Thermal magnetization of the spin-½ Heisenberg antiferromagnet in a field on the chain at T = 6

The infinite chain has a site at each integer. Bonds join sites that differ by 1. Each site has Pauli matrices σ = (X, Y, Z), and H is the sum of σᵢ·σⱼ over bonds and −2 Zᵢ over sites. Bound ⟨Z₁⟩, where spin 1 is on the site at 0, in any equilibrium state at temperature T = 6 that has all of H's symmetries.

Bounds are rounded outwards (lower ones down, upper ones up), unless marked "about". Gaps come from the printed numbers.

In equilibrium no local operator a can lower the free energy, which gives the energy–entropy balance ⟨a†[H,a]⟩/T ≥ ⟨a†a⟩ ln(⟨a†a⟩/⟨aa†⟩). The right side is convex, and so at least its tangent (1 + t)⟨a†a⟩ − c⟨aa†⟩ whenever c ≥ eᵗ.

Let spins 2, 3 and 4 be those at positions 1, −1 and 2. Then [H, X₁] = −2iZ₁Y₂ − 2iZ₁Y₃ + 2iY₁Z₂ + 2iY₁Z₃ − 4iY₁ and [H, Z₁] = −2iY₁X₂ − 2iY₁X₃ + 2iX₁Y₂ + 2iX₁Y₃, and so on. Symmetry, with complex conjugation, reduces the averages needed below to m₁ = ⟨Z₁⟩, m₂ = ⟨X₁X₂⟩, m₃ = ⟨Z₁Z₂⟩, m₄ = ⟨X₁X₂Z₃⟩, m₅ = ⟨Z₁X₂X₃⟩, m₆ = ⟨X₂X₃⟩, m₇ = ⟨Z₂Z₃⟩ and m₈ = ⟨Z₁Z₂Z₃⟩. Each inequality is scaled to whole numbers.

For a lower bound:
a = Z₂ − X₁X₂ − Y₁Y₂ + Z₁Z₂ has ⟨a†a⟩ = 4 + 2m₁ + 4m₂ − 2m₃, ⟨aa†⟩ = 4 + 2m₁ + 4m₂ − 2m₃ and ⟨a†[H,a]⟩ = −24m₂ − 8m₃ − 8m₄ − 8m₅ − 16m₆ + 8m₇, and with t = 0, c = 1 gives −3m₂ − m₃ − m₄ − m₅ − 2m₆ + m₇ ≥ 0.
a = X₂ + iY₂ + Z₁X₂ + iZ₁Y₂ has ⟨a†a⟩ = 4 − 4m₃, ⟨aa†⟩ = 4 + 8m₁ + 4m₃ and ⟨a†[H,a]⟩ = −8 + 8m₁ − 32m₂ + 8m₇ − 8m₈, and with t = 1/8, c = 17/15 gives −39 + 312m₁ − 160m₂ + 271m₃ + 40m₇ − 40m₈ ≥ 0.
a = X₂ + iY₂ − X₁ − iY₁ has ⟨a†a⟩ = 4 − 4m₁ − 4m₂, ⟨aa†⟩ = 4 + 4m₁ − 4m₂ and ⟨a†[H,a]⟩ = −16 + 40m₁ − 8m₂ − 24m₃ − 8m₄ + 8m₅, and with t = −1/8, c = 23/26 gives −205 + 1069m₁ − 107m₂ − 312m₃ − 104m₄ + 104m₅ ≥ 0.
a = X₂ + iY₂ − X₁Z₂ − iY₁Z₂ has ⟨a†a⟩ = 4 − 4m₁ − 4m₂, ⟨aa†⟩ = 4 + 4m₁ + 4m₂ and ⟨a†[H,a]⟩ = −8 + 24m₁ − 16m₂ − 16m₃ + 8m₆, and with t = 1/4, c = 9/7 gives −25 + 297m₁ + 157m₂ − 56m₃ + 28m₆ ≥ 0.
a = X₁X₂ + iX₁Y₂ + iY₁X₂ − Y₁Y₂ has ⟨a†a⟩ = 4 − 8m₁ + 4m₃, ⟨aa†⟩ = 4 + 8m₁ + 4m₃ and ⟨a†[H,a]⟩ = −32 + 80m₁ − 16m₂ − 48m₃ + 16m₄ − 16m₇ + 16m₈, and with t = −1/2, c = 5/8 gives −29 + 134m₁ − 16m₂ − 45m₃ + 16m₄ − 16m₇ + 16m₈ ≥ 0.
Added with weights 108, 6, 1, 10, 14, these make −1095 + 7787m₁ − 45m₂ + 16m₃ + 12m₄ − 4m₅ + 64m₆ + 124m₇ − 16m₈ ≥ 0. As no m exceeds 1 in size, m₁ ≥ 814/7787, about 0.105.

For an upper bound:
a = X₂ − iY₂ − X₁ + iY₁ has ⟨a†a⟩ = 4 + 4m₁ − 4m₂, ⟨aa†⟩ = 4 − 4m₁ − 4m₂ and ⟨a†[H,a]⟩ = 16 − 8m₁ − 40m₂ − 24m₃ + 8m₄ − 8m₅, and with t = 1/2, c = 5/3 gives 5 − 21m₁ − 11m₂ − 6m₃ + 2m₄ − 2m₅ ≥ 0.
a = X₂ − iY₂ + X₁ − iY₁ has ⟨a†a⟩ = 4 + 4m₁ + 4m₂, ⟨aa†⟩ = 4 − 4m₁ + 4m₂ and ⟨a†[H,a]⟩ = 16 + 8m₁ + 8m₂ − 8m₃ − 8m₄ + 8m₅, and with t = 1, c = 11/4 gives 17 − 53m₁ + 13m₂ − 4m₃ − 4m₄ + 4m₅ ≥ 0.
a = X₂ − iY₂ + X₁Z₂ − iY₁Z₂ has ⟨a†a⟩ = 4 + 4m₁ − 4m₂, ⟨aa†⟩ = 4 − 4m₁ + 4m₂ and ⟨a†[H,a]⟩ = 24 + 8m₁ − 48m₂ − 16m₃ + 8m₆, and with t = 1, c = 11/4 gives 21 − 53m₁ + 33m₂ − 8m₃ + 4m₆ ≥ 0.
a = X₂ − iY₂ − Z₁X₂ + iZ₁Y₂ has ⟨a†a⟩ = 4 − 4m₃, ⟨aa†⟩ = 4 − 8m₁ + 4m₃ and ⟨a†[H,a]⟩ = 24 − 8m₁ − 32m₂ − 32m₃ + 8m₇ + 8m₈, and with t = 1, c = 11/4 gives 21 − 70m₁ − 16m₂ + 41m₃ + 4m₇ + 4m₈ ≥ 0.
a = X₁X₂ − iX₁Y₂ − iY₁X₂ − Y₁Y₂ has ⟨a†a⟩ = 4 + 8m₁ + 4m₃, ⟨aa†⟩ = 4 − 8m₁ + 4m₃ and ⟨a†[H,a]⟩ = 32 + 48m₁ − 16m₂ + 16m₃ − 16m₄ − 16m₇ − 16m₈, and with t = 3/2, c = 9/2 gives 5 − 18m₁ − m₂ + 4m₃ − m₄ − m₇ − m₈ ≥ 0.
Added with weights 12, 6, 3, 2, 8, these make 307 − 1013m₁ + 5m₂ − 6m₃ − 8m₄ + 12m₆ ≥ 0. As no m exceeds 1 in size, m₁ ≤ 338/1013, about 0.334.

Imposing this for every a on k connected sites, at 12 equally spaced t up to ±1.1, with stationarity and positive density matrices on k + 1 sites, is a semidefinite program. Gaps are relative to a 14-site cluster's uncertified 0.23.
k | shapes of k sites | unknown averages | m₁ ≥ | m₁ ≤ | gap | time
1 | 1 | 3 | −0.120 | 0.403 | 227% | 0.3 s
2 | 1 | 8 | 0.159 | 0.292 | 58% | 0.2 s
3 | 1 | 23 | 0.188 | 0.262 | 32% | 0.9 s
4 | 1 | 71 | 0.201 | 0.249 | 21% | 34 s

At k = 3, the range is [−1.000, 1.000] without the balance inequalities, [0.181, 0.400] with only the negative t, [0.161, 0.263] with only the positive t, and [0.185, 0.268] with four t up to ±0.9. Leaving out stationarity changes neither end by as much as 0.001. At other temperatures, with the t spaced to suit, it is [0.073, 0.079] at T = 24, [0.128, 0.149] at T = 12, [0.191, 0.397] at T = 3 and [0.115, 0.489] at T = 3/2.